Magnetization steps of spins 1/2 on a polyhedron of 12 triangles and 6 quadrilaterals

All 14 sites have spin s = 1/2. H = Σ J Sᵢ·Sⱼ over 30 bonds:
J = 1 on the path 1–2–…–13, 1–4, 1–6, 2–4, 2–6, 2–7, 2–13, 3–12, 4–11, 4–12, 5–10, 6–8, 6–9, 8–10, 8–13, 8–14, 10–12, 10–14, 12–14
Bound the lowest energy E(S) of each total spin. With M the total Sᶻ, which M are provably the ground state's in H − hM?

Bounds on E(S) are rounded outwards (lower ones down, upper ones up), and the largest ε is rounded up. Gaps, steps and percentages come from the printed numbers.

The polarized state has E(7) = 30×0.25 = 7.5. A magnon Σ uᵢS⁻ᵢ lowers this by ε if εuᵢ = Σⱼ J sⱼ(uᵢ − uⱼ). Here Σⱼ J sⱼ is 1.5 on {1,3,5,7,9,11,13,14} and 3 on {2,4,6,8,10,12}, which leads to ε(ε − 3/2)⁴(ε − 7/2)³(ε² − 4ε + 11/4)²(ε² − (11/2)ε + 5) = 0. The largest ε is the top root of ε² − (11/2)ε + 5, just under 4.3508. Magnons are bosons whose hard cores and SᶻSᶻ repulsion (J > 0) only raise the energy, so E(7 − k) ≥ 7.5 − 4.3508k, and ε is the saturation field.

For S = 3, split H − 0.9M into solvable pieces and their symmetry images, whose minima add up to a lower bound. S(A) sums the spins on the sites A, and a ⊗ b → c gives the sizes of two spins and of their sum. M′ is a piece's own M:
  0.2 S₂·S(3,7) − 0.3M′ is least at 1/2 ⊗ 1 → 1/2: 0.2×(−1) − 0.3×(1/2) = −0.35; likewise S₄·S(1,11), S₆·S(1,9), S₈·S(7,14), S₁₀·S(9,11) and S₁₂·S(3,14)
  0.4 S₅·S(4,6,10) is least at 1/2 ⊗ 3/2 → 1: 0.4×(−1.25) = −0.5; likewise S₁₃·S(2,8,12)
  0.25 S(1,2,4)² is least at spin 1/2: 0.25×0.75 = 0.1875 [12 images]
  0.3 S(1,5)·S(4,6) − 0.3M′ is least at 1 ⊗ 1 → 0: 0.3×(−2) − 0.3×0 = −0.6 [6 images]
Bonds in several pieces get their full J: 2×0.5 = 1 on 1–2, 2–4; 0.5 + 0.3 + 0.2 = 1 on 1–4; 0.4 + 2×0.3 = 1 on 2–13 (and bonds equivalent by symmetry). The pieces' fields total 3×0.3 = 0.9 on every site. Subtract the squares' s(s+1) terms, 6.75. The sum is −6×0.35 − 2×0.5 + 12×0.1875 − 6×0.6 − 6.75 = −11.2, so at M = S, E(S) ≥ −11.2 + 0.9S.

A moment bound minimizes ⟨H⟩ requiring only ⟨O†O⟩ ≥ 0 for spin polynomials O of a given degree (at degree 3, scalars and vectors on connected sites), and that S² acts as S(S+1) in the moments used. From degree 2 it also uses two facts about a sector's lowest state: ⟨[H, Sᵢ·Sⱼ×Sₖ]⟩ = 0, and ⟨[O, [H, O]]⟩ ≥ 0 for O = Σ c Sᵢ·Sⱼ. At S = 3 the sizes are 15 (<0.1 s), 317 (0.6 s) and 2157 (8 s) moments. Certified bounds on E(S), with the pieces retuned for each S:
S | multiplets | magnons ≥ | pieces ≥ | degree 1 ≥ | degree 2 ≥ | degree 3 ≥ | trial ≤
6 | 13 | 3.149 | 3.000 | −8.124 | 3.149 | 3.149 | 3.150
5 | 77 | −1.202 | −1.500 | −11.013 | −0.697 | −0.650 | −0.649
4 | 273 | −5.553 | −5.813 | −13.091 | −3.737 | −3.641 | −3.619
3 | 637 | −9.904 | −8.500 | −14.313 | −5.956 | −5.827 | −5.792
2 | 1001 | −14.254 | −9.400 | −14.606 | −7.290 | −7.129 | −7.079
1 | 1001 | −18.605 | −9.500 | −14.069 | −7.738 | −7.646 | −7.617
0 | 429 | −22.956 | −9.500 | −13.501 | −7.265 | −7.173 | −7.151

Relative to the spectrum's width, about 7.5 + 7.617 = 15.117, the worst gaps to the trial energies are 105% for magnons (at S = 0), 18% for pieces (at S = 3), 75% for degree 1 (at S = 6), 1.4% for degree 2 (at S = 2) and 0.33% for degree 3 (at S = 2).

M = S is lowest wherever its trial energy − hS is below the lower bound − hS′ of every other spin S′. That proves these steps below saturation:
  M = 1 between h = 0 and −7.129 + 7.617 = 0.488
  M = 2 between h = −7.079 + 7.646 = 0.567 and −5.827 + 7.079 = 1.252
  M = 3 between h = −5.792 + 7.129 = 1.337 and −3.641 + 5.792 = 2.151
  M = 4 between h = −3.619 + 5.827 = 2.208 and −0.65 + 3.619 = 2.969
  M = 5 between h = −0.649 + 3.641 = 2.992 and 3.149 + 0.649 = 3.798
  M = 6 between h = 3.15 + 0.65 = 3.8 and 7.5 − 3.15 = 4.35
The widest of these, at 3/7 of the full M, spans 19% of the saturation field. With the upper and lower bounds swapped, the same test shows that S = 0 is never lowest at any h ≥ 0.